Enclosing the natural occupation numbers of CuS

CuS has a bond of 2.10 Å, with z pointing from Cu to S. Ĥ is the Coulomb Hamiltonian of 5 electrons (40 more are frozen) in 11 orbitals: 11σ² 5π³ of Hartree–Fock (ROHF) in def2-TZVP, and the 8 virtual combinations with the largest summed exchange integrals with them. Its rounded integrals define a finite-basis problem, not the continuum one. Energies are in mEh, with totals counted from E(ROHF) = −2036.467 Eh. The spin-averaged Fock levels are 11σ −352 (79% on S), 5π −322/−159, 6π 693/703, 12σ 720, 2δ 733/739, 13σ 1142 and 7π 1284/1380. Percentages are uncertified weights of orbitals on atoms and, below, of vectors in excitations i → a of the ROHF determinant (only the largest are listed).

ψ is the lowest of 1365 ²B₂ states (in C₂v), and n₁ ≥ … ≥ n₁₁ are the eigenvalues of its spin-summed one-electron density matrix. Given sharp floors L under its energy and β under the next level, bound them from the energies E and occupations of trial states φ: configuration interaction truncated by excitation rank. Bounds are rounded outwards. Widths are taken from the printed bounds; other table entries, intermediate steps and diagnostics use unrounded values.

As an exception, sums of occupations come from their rounded bounds. The margin (±) from Weyl's inequality is rounded up.

The second ²B₂ level (97% 5π → 6π), rounded down, is β = 552. A verified Cholesky factorization of Ĥ − β plus a rank-one term proves that only ψ lies below it (this step needs the whole matrix, and is not timed below). A converged Temple bound gives L ≈ −67.9481. By Eckart, the angle between φ and ψ has sin²θ ≤ (E − L)/(β − L). Half of any orbital's occupation is a probability, sin²α, and no measurement separates two states by more than their angle, so α moves by at most θ. By min–max this holds for each n_k.

CISD lies 1.3696 above L, so θ ≤ arcsin √(1.3696/619.948) ≈ 0.04702. Its n₄ = 0.0148 has α = 0.0861, so ψ's lies between 2 sin²(0.0861 − θ) and 2 sin²(0.0861 + θ), in [0.003, 0.036]. Its n₂ = 1.9693 has α = 1.4465, so ψ's lies between 2 sin²(1.4465 − θ) and 2 sin²(1.4465 + θ), in [1.941, 1.989]. Weyl's inequality with the trace distance gives only n₄ = 0.0148 ± 0.0941, which does not even prove it positive. The last column divides by the uncertified true n₄ = 0.0157.
φ | dimension | ms to find φ | E − L | θ ≤ | true θ (uncertified) | n₂ of φ | of ψ | n₄ of φ | of ψ | width/n₄
ROHF | 1 | <0.1 | 67.9 | 0.338 | 0.19 | 2 | [1.780, 2] | 0 | [0, 0.220] | 14
CIS | 13 | 0.2 | 67.7 | 0.337 | 0.19 | 1.9998 | [1.770, 2] | 0.0002 | [0, 0.230] | 15
CISD | 125 | 0.7 | 1.37 | 0.0471 | 0.020 | 1.9693 | [1.941, 1.989] | 0.0148 | [0.003, 0.036] | 2.1
CISDT | 533 | 15 | 0.987 | 0.0400 | 0.017 | 1.9688 | [1.945, 1.986] | 0.0150 | [0.004, 0.032] | 1.8
CISDTQ | 1113 | 150 | 0.00873 | 0.00376 | 0.0014 | 1.9675 | [1.9656, 1.9694] | 0.0157 | [0.0144, 0.0171] | 0.17

With CISDTQ's θ ≤ 0.00376:
occupation | φ's natural orbital | in φ | α | in ψ
n₁ | 100% 11σ | 1.9740 | 1.4566 | [1.9722, 1.9757]
n₂ | 100% 5π | 1.9675 | 1.4430 | [1.9656, 1.9694]
n₃ | 100% 5π | 0.9881 | 0.7794 | [0.980, 0.996]
n₄ | 100% 6π | 0.0157 | 0.0887 | [0.0144, 0.0171]
n₅ | 97% 12σ | 0.0152 | 0.0872 | [0.0138, 0.0166]
n₆ | 100% 2δ | 0.0114 | 0.0755 | [0.0102, 0.0126]
n₇ | 100% 6π | 0.0101 | 0.0712 | [0.0090, 0.0113]
n₈ | 95% 2δ | 0.0087 | 0.0661 | [0.0077, 0.0098]
n₉ | 100% 7π | 0.0040 | 0.0446 | [0.0033, 0.0047]
n₁₀ | 98% 13σ | 0.0038 | 0.0435 | [0.0031, 0.0045]
n₁₁ | 100% 7π | 0.0015 | 0.0276 | [0.00114, 0.00198]

The weak occupations, from n₄ on, add up to [0.062, 0.079], while 5 less the others gives [0.058, 0.083]. Between 0.02 and 1.98, a common rule for choosing active orbitals, lie n₁ to n₃, and provably no others. Lowering L by 0.1 would widen n₄ to [0.0113, 0.0208], by 1 to [0.004, 0.034] and by 10 to [0, 0.092].

Varying Cu–S, with new orbitals, CISDTQ gives:
Cu–S | E − L | β − L | θ ≤ | n₂ of φ | of ψ | n₄ of φ | of ψ
1.80 Å | 0.00793 | 614 | 0.00360 | 1.9699 (5π) | [1.9681, 1.9717] | 0.0154 (6π) | [0.0141, 0.0167]
2.10 Å | 0.00873 | 620 | 0.00376 | 1.9675 (5π) | [1.9656, 1.9694] | 0.0157 (6π) | [0.0144, 0.0171]
2.30 Å | 0.00957 | 621 | 0.00393 | 1.9665 (5π) | [1.9644, 1.9685] | 0.0160 (6π) | [0.0146, 0.0175]
2.50 Å | 0.0104 | 621 | 0.00411 | 1.9659 (5π) | [1.9637, 1.9680] | 0.0165 (12σ) | [0.0150, 0.0181]